Weighted clusters for a compass-type model on the bilayer kagome lattice, K = (1, 1)

Spins 1/2 with Pauli matrices σ = (X, Y, Z) sit on the infinite bilayer kagome lattice. Its 2D cell has six sites (A1 to A6), and A2(0,−1) is A2 shifted by (0,−1) cells. Each cell's 15 bonds form two symmetry classes:
class 1, K₁ = 1: x-bonds A1–A2, A1–A2(0,−1), A4–A5, A4–A5(0,−1); y-bonds A1–A3, A1–A3(1,−1), A4–A6, A4–A6(1,−1); z-bonds A2–A3, A2–A3(1,0), A5–A6, A5–A6(1,0) (in a layer, making separate nets)
class 2, K₂ = 1: x-bond A2–A5; y-bond A1–A4; z-bond A3–A6 (rungs, making dimers)
H = Σ K σᵞᵢσᵞⱼ counts each bond once. Here γ is the bond's own axis. Bound the ground-state energy per site, e.

Bounds are rounded outwards (lower ones down, upper ones up), and a tiny safety margin can shift even round values. Gaps and percentages come from the printed numbers.

Let k₁, k₂ be the means of ⟨σᵞσᵞ⟩ over each class. Then e = 2k₁ + 0.5 k₂. A symmetry that permutes the bonds' axes permutes X, Y and Z with them, by a rotation that includes time reversal if the permutation is odd. A site's half of its bonds splits by axis into anticommuting sums, with norms (1, 1.5) at A1. Their squares add, so e ≥ −√(1² + 1.5²) ≥ −1.8028.

Any state bounds e from above. These repeat a unit along the given cell vectors, perhaps with commuting or disjoint gates on top, so that interval arithmetic can evaluate them on the infinite lattice.
optimized unit | repeated by | e ≤
six unentangled spins | (1,0) (0,1) | −1.2807
six spins with 15 commuting gates exp(−iθSᶻSᶻ), one a bond, in local axes | (1,0) (0,1) | −1.3403
one 12-site cluster | (1,0) (1,−2) | −1.3259
two 12-site clusters joined by eight 3-site gates | (2,−4) (1,0) | −1.3480

For Anderson's cluster bound, spread one cell's total couplings, 12 for k₁ and 3 for k₂, over the matching terms in a cluster, to make an operator W. Averaged over its symmetry copies, ⟨W⟩ = 6e in the ground state, so e ≥ λ/6 for its lowest eigenvalue λ. The weights can be tuned, and other terms added with weights that cancel over equivalent places, since neither changes that average. These are six of 49 clusters tried with tuned weights, each the best trade-off of bound and simplicity in its size range, except II, picked as a weaker contrast:
I, a class-1 bond with three of its seven neighbours: A1, A2, A3, A4, A5
II, a class-2 bond with four of its eight neighbours: A2, A5, A3, A6, A3(1,0), A6(1,0)
III, a class-1 bond with four of its seven neighbours and one further site: A1, A2, A3, A4, A5, A3(1,0), A6
IV, a class-1 triangle with six of its nine neighbours: A1, A2, A3, A4, A5, A6, A2(0,−1), A3(1,0), A1(−1,1)
V, a class-1 bond with its seven neighbours and two further sites: A1, A2, A3, A4, A5, A3(1,−1), A2(0,−1), A3(1,0), A1(0,1), A6, A6(1,0)
VI, a class-2 bond with its eight neighbours and four further sites: A2, A5, A1, A4, A1(0,1), A4(0,1), A3, A6, A3(1,0), A6(1,0), A1(1,0), A4(1,0), A1(−1,1), A4(−1,1)

The table has certified lower bounds on e, with the number of free weights in brackets. The gap is from a row's best bound to the best trial state's energy, relative to that energy's magnitude, 1.3480.
cluster | sites | bonds by class | equal weights | tuned weights | added pair terms | added four-site terms | gap | seconds
I | 5 | 4+2 | −1.6250 | −1.5001 (4) | −1.5001 (21) | −1.5001 (69) | 11% | 0.1
II | 6 | 4+3 | −2.3403 | −2.0616 (1) | −2.0352 (3) | none free | 51% | 0.2
III | 7 | 7+3 | −1.5315 | −1.4789 (8) | −1.4601 (42) | not run | 8.3% | 0.5
IV | 9 | 9+3 | −1.5011 | −1.4509 (2) | −1.4490 (12) | not run | 7.5% | 0.3
V | 11 | 13+4 | −1.4916 | −1.4305 (15) | −1.4203 (120) | not run | 5.4% | 38
VI | 14 | 16+7 | −1.6084 | −1.4229 (6) | −1.4196 (39) | not run | 5.3% | 45
On VI, tuned weights close 71% of the gap from −1.6084 and added pair terms 1.3%. The 5 sites of I beat the 6 of II by 0.5351.

Number the sites of V from 1 to 11. Each row's terms share its weight evenly.
for | terms | equal weight | mean in a ground state of that W | tuned weight
k₁ | 1–2 | 12/13 | −0.486 | 1.57
k₁ | 1–3 | 12/13 | −0.470 | 1.42
k₁ | 1–6 | 12/13 | −0.583 | 0.58
k₁ | 1–7 | 12/13 | −0.477 | 0.86
k₁ | 2–3 | 12/13 | −0.633 | 1.52
k₁ | 2–8 | 12/13 | −0.636 | 1.05
k₁ | 2–9 | 12/13 | −0.603 | 0.58
k₁ | 4–5 | 12/13 | −0.409 | 1.12
k₁ | 4–10 | 12/13 | −0.488 | 0.88
k₁ | 5–10 | 12/13 | −0.735 | 1.03
k₁ | 5–11 | 12/13 | −0.852 | 0.43
k₁ | 6–7 | 12/13 | −0.634 | 0.46
k₁ | 8–9 | 12/13 | −0.426 | 0.5
k₂ | 1–4 | 0.75 | −0.715 | 1.12
k₂ | 2–5 | 0.75 | −0.403 | 1.46
k₂ | 3–10 | 0.75 | −0.764 | 0.5
k₂ | 8–11 | 0.75 | −0.901 | −0.08
Equal weights let k₁ be −0.852 on 5–11 but −0.409 on the equivalent 4–5. Tuning gives these two terms the weights 0.43 and 1.1, and both means become −0.550 in a mixture of the tuned W's lowest states. With these rounded weights, interval Cholesky factorization proves W ≥ −8.5830, so e ≥ −1.4305.

That optimum still tells apart operators that the lattice makes equivalent. Added terms equalize the set below, the best of up to four tried, using eleven of the 105 further free weights.
added terms | mean beforehand | weight
X₁X₅ | 0.540 | −0.04
Y₁Y₁₀ | 0.478 | −0.59
X₂X₄ | 0.500 | −0.05
Z₂Z₁₀ | 0.506 | −0.44
Z₂Z₁₁ | 0.515 | −0.31
Y₃Y₄ | 0.534 | 0.3
Z₃Z₅ | 0.482 | −0.05
Y₄Y₆ | 0.573 | 0.53
X₄X₇ | 0.489 | 0.22
Z₅Z₈ | 0.478 | 0.07
X₅X₉ | 0.550 | 0.44
Y₉Y₁₁ | 0.144 | −0.08
The 17 earlier weights are now 2.29, 1.57, 1.1, 1.21, 1.57, 1.19, 1.1, 0.24, 0.12, 0.48, 0.24, 0.44, 0.45, 1.26, 1.65, 0.23, −0.14. With this rounding, W ≥ −8.5383, so e ≥ −1.4231, a gain of 0.0074. The table's −1.4203 comes from a separate certificate, with all 120 free weights tuned to seven decimals.

The best lower bound is the table's entry for VI with added pair terms, whose certificate isn't printed. So −1.4196 ≤ e ≤ −1.3480, which is 0.0673 to 0.1389 below the unentangled state's −1.2807.
uncertified mean | optimum of cluster VI | best trial state | difference × coefficient in e
k₁ | −0.5496 | −0.5174 | 0.0644
k₂ | −0.6409 | −0.6266 | 0.0072
The last column adds up to 0.0716, which is cluster VI's gap.

Retuning cluster V, without added terms, at other values of K₂ gives these bounds, beside its uncertified means:
K₂ | e ≥ | k₁ | k₂
0.25 | −1.2001 | −0.57 | −0.55
0.5 | −1.2724 | −0.56 | −0.60
0.75 | −1.3495 | −0.56 | −0.63
1.25 | −1.5148 | −0.54 | −0.69
1.5 | −1.6020 | −0.54 | −0.71
2 | −1.7837 | −0.52 | −0.74
Used as a trial state at another K₂, the original ground state has energy e + (0.5 k₂)(K₂ − 1), which can't be below that row's bound. Since e ≤ −1.3480, K₂ = 2 gives k₂ ≥ (−1.7837 + 1.3480)/0.5 ≥ −0.872 and K₂ = 0.25 gives k₂ ≤ (−1.2001 + 1.3480)/(−0.375) ≤ −0.394.